Inner projections for two particles on a 3-sphere, with dipolar repulsion

Two spin-½ fermions on the surface of a 3-sphere in ℝ⁴ have H = −½(∇₁² + ∇₂²) + V, with V = 3/r³ along the chord r, for unit radius. E is the lowest level of symmetry ¹Fᵉ, whose states are functions of r times (ζ₁z₂ − ζ₂z₁)(ζ₁² − ζ₂²), with ζ = x + iy.

Bounds are rounded outwards (lower ones down, upper ones up). Gaps come from the printed numbers.

Write the state as f(r) times the free state with orbital momenta 1 and 3. On f, H = 9 + K + V, and means ⟨…⟩ have the weight r⁶(4 − r²)^(5/2) on [0, 2]. Here Krᵏ = ¼k(k + 12) rᵏ − k(k + 5) rᵏ⁻², so Kr = −6/r + (13/4)r and Kr² = −14 + 7r². Its levels are 0, 7, 16, … ⟨Krᵏ⟩ = 0 and ⟨r⟩ = μ = (65536/15015)/π ≈ 1.389328 give ⟨r⁻¹⟩ = (13/24)μ, ⟨r²⟩ = 2, ⟨r³⟩ = (32/15)μ, ⟨r⁴⟩ = 9/2, ⟨r⁵⟩ = (256/51)μ, ⟨r⁶⟩ = 11 and ⟨r⁷⟩ = (4096/323)μ.

Schwarz's inequality gives V ≥ |g⟩⟨g|/⟨g²/V⟩ for any g. Choosing g = (K − ε)f makes this weaker repulsion solvable: it lifts as many of K's levels above ε as the quadratic form G = ⟨fg⟩ + ⟨g²/V⟩ has negative directions. Try f = 1, with Kf = 0 and 1/V = r³/3:
⟨r³f²⟩ = ⟨r³⟩ = (32/15)μ.
So G ≈ 0.98797ε² − ε, negative from 0 to 1.012. Hence E − 9 ≥ 1.012.

At ε = 1.349, one level must be lifted:
f = 1 + 13r − 2.2r²
g = −78/r + 29.451 + 24.713r − 12.4322r²
⟨fg⟩ ≈ −267.579
⟨g²/V⟩ ≈ 267.405.
G ≈ −0.174 < 0, so E − 9 ≥ 1.349. Bazley's projection on 1, 2, 4, 8 and 16 of K's eigenfunctions gives 1.012, 1.266, 1.3430, 1.35190 and 1.3522068.

Building f from the first n of 1, r, r², …, with Rayleigh–Ritz in the same, encloses E − 9. Gaps are relative to V's shift of this level, about 1.35.
n | lower | upper | gap | time
2 | 1.327 | 1.359 | 2.4% | 10 ms
3 | 1.3499 | 1.3527 | 0.21% | 10 ms
4 | 1.35203 | 1.35223 | 0.015% | 10 ms
6 | 1.3522042 | 1.3522119 | 0.00057% | 20 ms
8 | 1.3522062 | 1.3522087 | 0.00019% | 30 ms
12 | 1.352207925 | 1.352207941 | 1.2×10⁻⁶% | 70 ms
So 10.352207925 ≤ E ≤ 10.352207941.